NH₃⁹⁺ as an irregular cluster: a lower bound from the local energy of a combination of Slater functions

An electron moves around these fixed nuclei, with positions (x, y, z) in bohr:
  1: charge 7 at (0, 0, 0)
  2: charge 1 at (0.21, −0.09, 0.29)
  3: charge 1 at (−0.21, 0.2, 0.26)
  4: charge 1 at (−0.35, −0.19, 0.21)
E is the ground-state energy. In atomic units, without the constant repulsion between the nuclei, H = −∇²/2 + V, where V is the sum over the nuclei of −(charge)/(distance from the nucleus). Write Δ for ∇².
A variational calculation with many Gaussians gives E ≈ −32.003 (computed). The task is to prove a lower bound without a basis set.

Terms that are alike share a coefficient, and are written as sums:
  Σ is over all the nuclei
  Σ_A is over nucleus 1
  Σ_B is over nucleus 2
  Σ_C is over nucleus 3
  Σ_D is over nucleus 4
  Σ_K is over the pair (1, 2), 0.37 apart
  Σ_L is over the pair (1, 3), 0.39 apart
  Σ_M is over the pair (3, 4), 0.42 apart
  Σ_N is over the pair (1, 4), 0.45 apart
  Σ_O is over the pair (2, 3), 0.51 apart
  Σ_P is over the pair (2, 4), 0.57 apart
  Σ_T is over the triple (1, 2, 3)
  Σ_U is over the triple (1, 3, 4)
Inside a sum, a, b and d are the electron's distances from the first, second and third nucleus. So |∇a| = 1 and Δa = 2/a, and c = ∇a·∇b is the cosine of the angle between the directions to the two nuclei. Also r² = x² + y² + z².

For a positive function P, which may have cusps but no kink across a surface, the local energy of φ = P is
  W = Hφ/φ = V − ΔP/(2P).
For any state ψ, integration by parts gives ⟨ψ|H − W|ψ⟩ = ∫|∇ψ − ψ∇φ/φ|²/2 ≥ 0, so E ≥ inf W (Barta's inequality). If P is a linear combination of fixed functions, W ≥ a given bound is one linear constraint on the coefficients for each point, so the best bound comes from linear programs, and needs no integrals. Only a few constraints are active. Adding a multiple of f to P changes W at the rate ((V − W)f − Δf/2)/P. The sum of these rates, weighted by the active constraints' Lagrange multipliers, is the rate at which the best bound starts to change, so it gives the coefficient's sign. The exception is an f that outgrows P far away, as a negative coefficient would then make P negative. Limits are for ε → 0⁺. Where W diverges, the constraint is that its leading coefficient is not negative, and the rates are those of that coefficient. The rates use the printed coefficients. Multipliers and optimized values are only computed. The multipliers add up to 1, apart from those where W diverges, and negligible ones are left out. “Proved” means that P > 0 and W ≥ the bound were verified for all configurations by interval arithmetic on boxes, with 1/r as a coordinate far away, and with each pole bounded through its coefficient. Proved bounds are rounded down, and the gaps and their percentages come from the bounds and E as printed.

Far away, W tends to −k²/2 if P falls off as exp(−kr), so the bound can only approach E if k ≤ √(−2E) ≈ 8.00. Start with equal orbitals on all the nuclei, P = Σ(exp(−6.8a)). At a nucleus, W has a pole with coefficient 6.8/P minus the charge. For one nucleus of each kind:
  nucleus 1: P ≈ 1.199, coefficient −1.329
  nucleus 2: P ≈ 1.132, coefficient 5.007
  nucleus 3: P ≈ 1.160, coefficient 4.862
  nucleus 4: P ≈ 1.125, coefficient 5.044
A negative pole leaves W unbounded below, so this gives no bound.

Each new term comes from a scan of simple ones, with exponents and constants sized from the variational calculation. Every candidate in turn is added, with all the coefficients roughly optimized, and is set aside if that fails or makes them very large. One of the rest is picked by how close its bound comes to the computed E, with a penalty for a long formula. The other candidates shown are sampled afterwards, favouring those that gain, but leaving out any that beat it or nearly tie. Pairs of the candidates shown are tried too, though some may be skipped. A pair is kept only if it looks clearly better than those tried that include the term picked and have no tiny coefficient. The search also tries dropping a term that it added earlier. These tries are reported only when they are adopted.

Round 1. About 230 candidates are tried for a term βf, including these:
  f = Σ_P(a² exp(−6.8b)), Δf = Σ_P((6 − 13.6a²/b + 46.24a² − 27.2ac) exp(−6.8b)). It outgrows P far away, so β ≥ 0.
  f = Σ_N((a² − b²) exp(−10a)), Δf = Σ_N((−60a + 20b²/a + 100a² − 100b² + 40bc) exp(−10a)).
  f = Σ_L(exp(−10a − 10b)), Δf = Σ_L((−20/a − 20/b + 200 + 200c) exp(−10a − 10b)).
  f = Σ_K((a² − b²) exp(−10a)), Δf = Σ_K((−60a + 20b²/a + 100a² − 100b² + 40bc) exp(−10a)).
  f = Σ_O((b² − a²) exp(−10b)), Δf = Σ_O((20a²/b − 60b − 100a² + 40ac + 100b²) exp(−10b)).
  f = Σ_P(exp(−5.44a − 1.36b)), Δf = Σ_P((−10.88/a − 2.72/b + 1.8496(17 + 8c)) exp(−5.44a − 1.36b)).
  f = Σ_A(exp(−6.8a)/(0.5 + a)), Δf = Σ_A((−13.6/(a(0.5 + a)) + 46.24/(0.5 + a) − 2/(a(0.5 + a)²) + 13.6/(0.5 + a)² + 2/(0.5 + a)³) exp(−6.8a)).
With all the coefficients optimized again:
  f | best β | bound
  Σ_P(a² exp(−6.8b)) | no bound
  Σ_N((a² − b²) exp(−10a)) | −3.4 | −62
  Σ_L(exp(−10a − 10b)) | 38 | −77
  Σ_K((a² − b²) exp(−10a)) | −4.8 | −66
  Σ_O((b² − a²) exp(−10b)) | no bound
  Σ_P(exp(−5.44a − 1.36b)) | no bound
  Σ_A(exp(−6.8a)/(0.5 + a)) | 6.5 | −39
Keep Σ_A(exp(−6.8a)/(0.5 + a)), so that P = Σ(exp(−6.8a)) + β Σ_A(exp(−6.8a)/(0.5 + a)).
With β = 7, E ≥ −39.3 is proved, which leaves a gap of 7.3 to the computed E.
At the optimum, the active constraint is:
  (1) (−0.1, 0, 0.18), 0.21 from nucleus 1: multiplier 1

Round 2. About 230 candidates are tried for a term γf, including these:
  f = exp(−6.8√(0.03 + r²)), Δf = (46.24r²/(0.03 + r²) + 6.8r²/((0.03 + r²)√(0.03 + r²)) − 20.4/√(0.03 + r²)) exp(−6.8√(0.03 + r²)).
  f = Σ_P((b − a) exp(−6.8b)), Δf = Σ_P((−2/a + 2/b − 13.6(b − a)/b + 13.6(c − 1) + 46.24(b − a)) exp(−6.8b)).
  f = Σ_L(exp(−6.8a)/(0.5 + b)), Δf = Σ_L((−13.6/(a(0.5 + b)) + 46.24/(0.5 + b) − 2/(b(0.5 + b)²) + 13.6c/(0.5 + b)² + 2/(0.5 + b)³) exp(−6.8a)).
  f = Σ_L((b² − a²) exp(−10b)), Δf = Σ_L((20a²/b − 60b − 100a² + 40ac + 100b²) exp(−10b)).
  f = Σ_O(exp(−6.8a)/(0.5 + b)), Δf = Σ_O((−13.6/(a(0.5 + b)) + 46.24/(0.5 + b) − 2/(b(0.5 + b)²) + 13.6c/(0.5 + b)² + 2/(0.5 + b)³) exp(−6.8a)).
With all the coefficients optimized again:
  f | rate at (1) | best γ | bound
  exp(−6.8√(0.03 + r²)) | 0.62 | 12 | −35.4
  Σ_P((b − a) exp(−6.8b)) | 0.39 | 1.2 | −38.8
  Σ_L(exp(−6.8a)/(0.5 + b)) | 1.4 | 13 | −36.6
  Σ_L((b² − a²) exp(−10b)) | 0.19 | 3.3 | −38.8
  Σ_O(exp(−6.8a)/(0.5 + b)) | 0.017 | no gain (meaning under about 1% of what is left to gain)
Keep exp(−6.8√(0.03 + r²)), so that P = Σ(exp(−6.8a)) + β Σ_A(exp(−6.8a)/(0.5 + a)) + γ exp(−6.8√(0.03 + r²)).
With γ = 10 and β = 7.6, E ≥ −35.5 is proved, which leaves a gap of 3.5.
At the optimum, the active constraints are:
  (1) (−0.14, 0.05, 0.19), 0.18 from nucleus 3: multiplier 0.87
  (2) (−0.01, 0, 0.04), 0.041 from nucleus 1: multiplier 0.13

Round 3. About 220 candidates are tried for a term δf, including these:
  f = Σ_B(a exp(−6.8a)), Δf = Σ_B((2/a − 27.2 + 46.24a) exp(−6.8a)). It outgrows P far away, so δ ≥ 0.
  f = z exp(−6.8√(0.1 + r²))/(0.1 + r²), Δf = (−34z/((0.1 + r²)√(0.1 + r²)) − 10z/(0.1 + r²)² + 46.24r²z/(0.1 + r²)² + 34r²z/((0.1 + r²)²√(0.1 + r²)) + 8r²z/(0.1 + r²)³) exp(−6.8√(0.1 + r²)).
  f = z exp(−10√(0.03 + r²)), Δf = (100r²z/(0.03 + r²) + 10r²z/((0.03 + r²)√(0.03 + r²)) − 50z/√(0.03 + r²)) exp(−10√(0.03 + r²)).
  f = z exp(−6.8√(0.03 + r²))/(0.03 + r²), Δf = (−34z/((0.03 + r²)√(0.03 + r²)) − 10z/(0.03 + r²)² + 46.24r²z/(0.03 + r²)² + 34r²z/((0.03 + r²)²√(0.03 + r²)) + 8r²z/(0.03 + r²)³) exp(−6.8√(0.03 + r²)).
With all the coefficients optimized again:
  f | rates at (1), (2) | weighted sum | best δ | bound
  Σ_B(a exp(−6.8a)) | 0.0022, −0.31 | −0.038 | no gain
  z exp(−6.8√(0.1 + r²))/(0.1 + r²) | 0.72, −0.13 | 0.61 | 4.0 | −33.8
  z exp(−10√(0.03 + r²)) | 0.086, −0.0030 | 0.074 | 33 | −33.9
  z exp(−6.8√(0.03 + r²))/(0.03 + r²) | 1.9, 2.5 | 2.0 | 0.36 | −34.8
Keep z exp(−6.8√(0.1 + r²))/(0.1 + r²), so that P = Σ(exp(−6.8a)) + β Σ_A(exp(−6.8a)/(0.5 + a)) + γ exp(−6.8√(0.03 + r²)) + δz exp(−6.8√(0.1 + r²))/(0.1 + r²).
With δ = 4, γ = 12.3 and β = 10.3, E ≥ −33.82 is proved, which leaves a gap of 1.8.
At the optimum, the active constraints are:
  (1) (−0.19, 0.07, 0.16), 0.17 from nucleus 3: multiplier 0.56
  (2) (−0.04, −0.01, −0.22), 0.22 from nucleus 1: multiplier 0.23
  (3) (−0.02, 0, 0.06), 0.063 from nucleus 1: multiplier 0.21

Round 4. So far k = 6.8. Try other values in P = Σ(exp(−ka)) + β Σ_A(exp(−ka)/(0.5 + a)) + γ exp(−k√(0.03 + r²)) + δz exp(−k√(0.1 + r²))/(0.1 + r²), optimizing the coefficients for each:
  k = 5.7: −34.23
  k = 6.4: −33.86
  k = 6.8: −33.81
  k = 6.9: −33.86
  k = 7.5: −34.51
  k = 8: −35.63
So k stays at 6.8.

Round 5. About 220 candidates are tried for a term ηf, including these:
  f = Σ_M((a − b)² exp(−3.4a − 3.4b)), Δf = Σ_M((4(a − b)/a − 6.8(a − b)²/a − 4(a − b)/b − 6.8(a − b)²/b + 4(1 − c) + 23.12(1 + c)(a − b)²) exp(−3.4a − 3.4b)).
  f = x exp(−10√(0.03 + r²)), Δf = (100r²x/(0.03 + r²) + 10r²x/((0.03 + r²)√(0.03 + r²)) − 50x/√(0.03 + r²)) exp(−10√(0.03 + r²)).
  f = Σ_C(a³ exp(−6.8a)), Δf = Σ_C((12a − 54.4a² + 46.24a³) exp(−6.8a)). It outgrows P far away, so η ≥ 0.
  f = Σ_M(exp(−3.4a − 3.4b)), Δf = Σ_M((−6.8/a − 6.8/b + 23.12(1 + c)) exp(−3.4a − 3.4b)).
  f = Σ_A(a exp(−6.8a)), Δf = Σ_A((2/a − 27.2 + 46.24a) exp(−6.8a)). It outgrows P far away, so η ≥ 0.
  f = Σ_U(exp(−2.3a − 2.3b − 2.3d)).
  f = Σ_P(b exp(−6.8a)), Δf = Σ_P((2/b − 13.6b/a + 46.24b − 13.6c) exp(−6.8a)). It outgrows P far away, so η ≥ 0.
With all the coefficients optimized again:
  f | rates at (1), (2), (3) | weighted sum | best η | bound
  Σ_M((a − b)² exp(−3.4a − 3.4b)) | −0.074, −0.0027, −0.0072 | −0.044 | −3.4 | −33.76
  x exp(−10√(0.03 + r²)) | −0.054, −0.021, −0.0079 | −0.037 | −9.0 | −33.57
  Σ_C(a³ exp(−6.8a)) | −0.026, 0.0030, −0.019 | −0.018 | no gain
  Σ_M(exp(−3.4a − 3.4b)) | 0.88, −0.050, −0.39 | 0.40 | 1.3 | −33.62
  Σ_A(a exp(−6.8a)) | 0.0917, 0.152, −0.356 | 0.012 | no gain
  Σ_U(exp(−2.3a − 2.3b − 2.3d)) | 0.98, −0.036, −0.37 | 0.46 | 1.0 | −33.52
  Σ_P(b exp(−6.8a)) | −0.079, −0.027, −0.24 | −0.10 | no gain
Keep Σ_U(exp(−2.3a − 2.3b − 2.3d)), so that P = Σ(exp(−6.8a)) + β Σ_A(exp(−6.8a)/(0.5 + a)) + γ exp(−6.8√(0.03 + r²)) + δz exp(−6.8√(0.1 + r²))/(0.1 + r²) + η Σ_U(exp(−2.3a − 2.3b − 2.3d)).
With η = 1, δ = 4, γ = 13.6 and β = 12.1, E ≥ −33.53 is proved, which leaves a gap of 1.5.
At the optimum, the active constraints are:
  (1) (−0.02, 0, 0.07), 0.073 from nucleus 1: multiplier 0.3
  (2) (−0.05, −0.01, −0.21), 0.22 from nucleus 1: multiplier 0.26
  (3) (0.13, −0.06, 0.2), 0.12 from nucleus 2: multiplier 0.26
  (4) (−0.15, 0.1, 0.15), 0.16 from nucleus 3: multiplier 0.18

Round 6. About 220 candidates are tried for a term ζf, including these:
  f = Σ_U((a + b + d) exp(−2.3a − 2.3b − 2.3d)).
  f = Σ_T(abd exp(−2.3a − 2.3b − 2.3d)).
  f = Σ_K(exp(−3.4a − 6.8b)), Δf = Σ_K((−6.8/a − 13.6/b + 11.56(5 + 4c)) exp(−3.4a − 6.8b)).
  f = Σ_K(exp(−6.8b)/(0.2 + a)), Δf = Σ_K((−13.6/(b(0.2 + a)) + 46.24/(0.2 + a) − 2/(a(0.2 + a)²) + 13.6c/(0.2 + a)² + 2/(0.2 + a)³) exp(−6.8b)).
  f = Σ_D(a exp(−6.8a)), Δf = Σ_D((2/a − 27.2 + 46.24a) exp(−6.8a)). It outgrows P far away, so ζ ≥ 0.
With all the coefficients optimized again:
  f | rates at (1), (2), (3), (4) | weighted sum | best ζ | bound
  Σ_U((a + b + d) exp(−2.3a − 2.3b − 2.3d)) | −0.35, 0.023, 0.0097, 0.11 | −0.077 | −0.71 | −33.46
  Σ_T(abd exp(−2.3a − 2.3b − 2.3d)) | −0.015, −0.00021, −0.0090, −0.0045 | −0.0077 | no gain
  Σ_K(exp(−3.4a − 6.8b)) | −0.10, −0.047, 1.7, −0.069 | 0.39 | 10 | −33.13
  Σ_K(exp(−6.8b)/(0.2 + a)) | −0.55, −0.22, 7.1, −0.36 | 1.6 | 2.0 | −33.18
  Σ_D(a exp(−6.8a)) | −0.095, −0.013, −0.020, −0.0029 | −0.038 | no gain
Keep Σ_K(exp(−3.4a − 6.8b)), so that P = Σ(exp(−6.8a)) + β Σ_A(exp(−6.8a)/(0.5 + a)) + γ exp(−6.8√(0.03 + r²)) + δz exp(−6.8√(0.1 + r²))/(0.1 + r²) + η Σ_U(exp(−2.3a − 2.3b − 2.3d)) + ζ Σ_K(exp(−3.4a − 6.8b)).
With ζ = 10, η = 30, δ = 16, γ = 73 and β = 78, E ≥ −33.15 is proved, which leaves a gap of 1.1.
At the optimum, the active constraints are:
  (1) (−0.04, 0.01, 0.09), 0.099 from nucleus 1: multiplier 0.59
  (2) (−0.06, −0.02, −0.2), 0.21 from nucleus 1: multiplier 0.24
  (3) (−0.13, 0.2, 0.2), 0.10 from nucleus 3: multiplier 0.12
  (4) (0.08, −0.06, 0.24), 0.14 from nucleus 2: multiplier 0.05

Round 7. About 220 candidates are tried for a term κf, including these:
  f = Σ_N(exp(−10a − 10b)), Δf = Σ_N((−20/a − 20/b + 200 + 200c) exp(−10a − 10b)).
  f = Σ_L((b² − a²) exp(−10b)).
  f = Σ_T((a + b + d) exp(−2.3a − 2.3b − 2.3d)).
  f = Σ_L((a − b) exp(−6.8a)), Δf = Σ_L((2/a − 13.6(a − b)/a − 2/b + 13.6(c − 1) + 46.24(a − b)) exp(−6.8a)).
  f = x² exp(−10√(0.1 + r²)), Δf = (2 + 100r²x²/(0.1 + r²) + 10r²x²/((0.1 + r²)√(0.1 + r²)) − 70x²/√(0.1 + r²)) exp(−10√(0.1 + r²)).
  f = Σ_P((b − a) exp(−6.8b)).
With all the coefficients optimized again:
  f | rates at (1), (2), (3), (4) | weighted sum | best κ | bound
  Σ_N(exp(−10a − 10b)) | 0.0029, −0.0015, −0.0018, −0.0019 | 0.0010 | no gain
  Σ_L((b² − a²) exp(−10b)) | 0.0012, −0.00019, 0.038, 0.0022 | 0.0053 | no gain
  Σ_T((a + b + d) exp(−2.3a − 2.3b − 2.3d)) | −0.044, 0.00073, 0.068, 0.034 | −0.016 | −3.0 | −33.08
  Σ_L((a − b) exp(−6.8a)) | 0.030, −0.016, 0.088, 0.019 | 0.025 | 8.6 | −32.95
  x² exp(−10√(0.1 + r²)) | −0.00036, −0.00045, −0.00012, −0.00034 | −0.00035 | −250 | −33.07
  Σ_P((b − a) exp(−6.8b)) | 0.0048, 0.0030, 0.011, 0.019 | 0.0058 | no gain
Keep Σ_L((a − b) exp(−6.8a)), so that P = Σ(exp(−6.8a)) + β Σ_A(exp(−6.8a)/(0.5 + a)) + γ exp(−6.8√(0.03 + r²)) + δz exp(−6.8√(0.1 + r²))/(0.1 + r²) + η Σ_U(exp(−2.3a − 2.3b − 2.3d)) + ζ Σ_K(exp(−3.4a − 6.8b)) + κ Σ_L((a − b) exp(−6.8a)).
With κ = 9, ζ = 6, η = 10, δ = 8, γ = 44 and β = 45, E ≥ −32.97 is proved, which leaves a gap of 0.97.

In all, P = Σ(exp(−6.8a)) + 45 Σ_A(exp(−6.8a)/(0.5 + a)) + 44 exp(−6.8√(0.03 + r²)) + 8z exp(−6.8√(0.1 + r²))/(0.1 + r²) + 10 Σ_U(exp(−2.3a − 2.3b − 2.3d)) + 6 Σ_K(exp(−3.4a − 6.8b)) + 9 Σ_L((a − b) exp(−6.8a))
gives E ≥ −32.97. The gap is 3.0% of the binding energy, −E.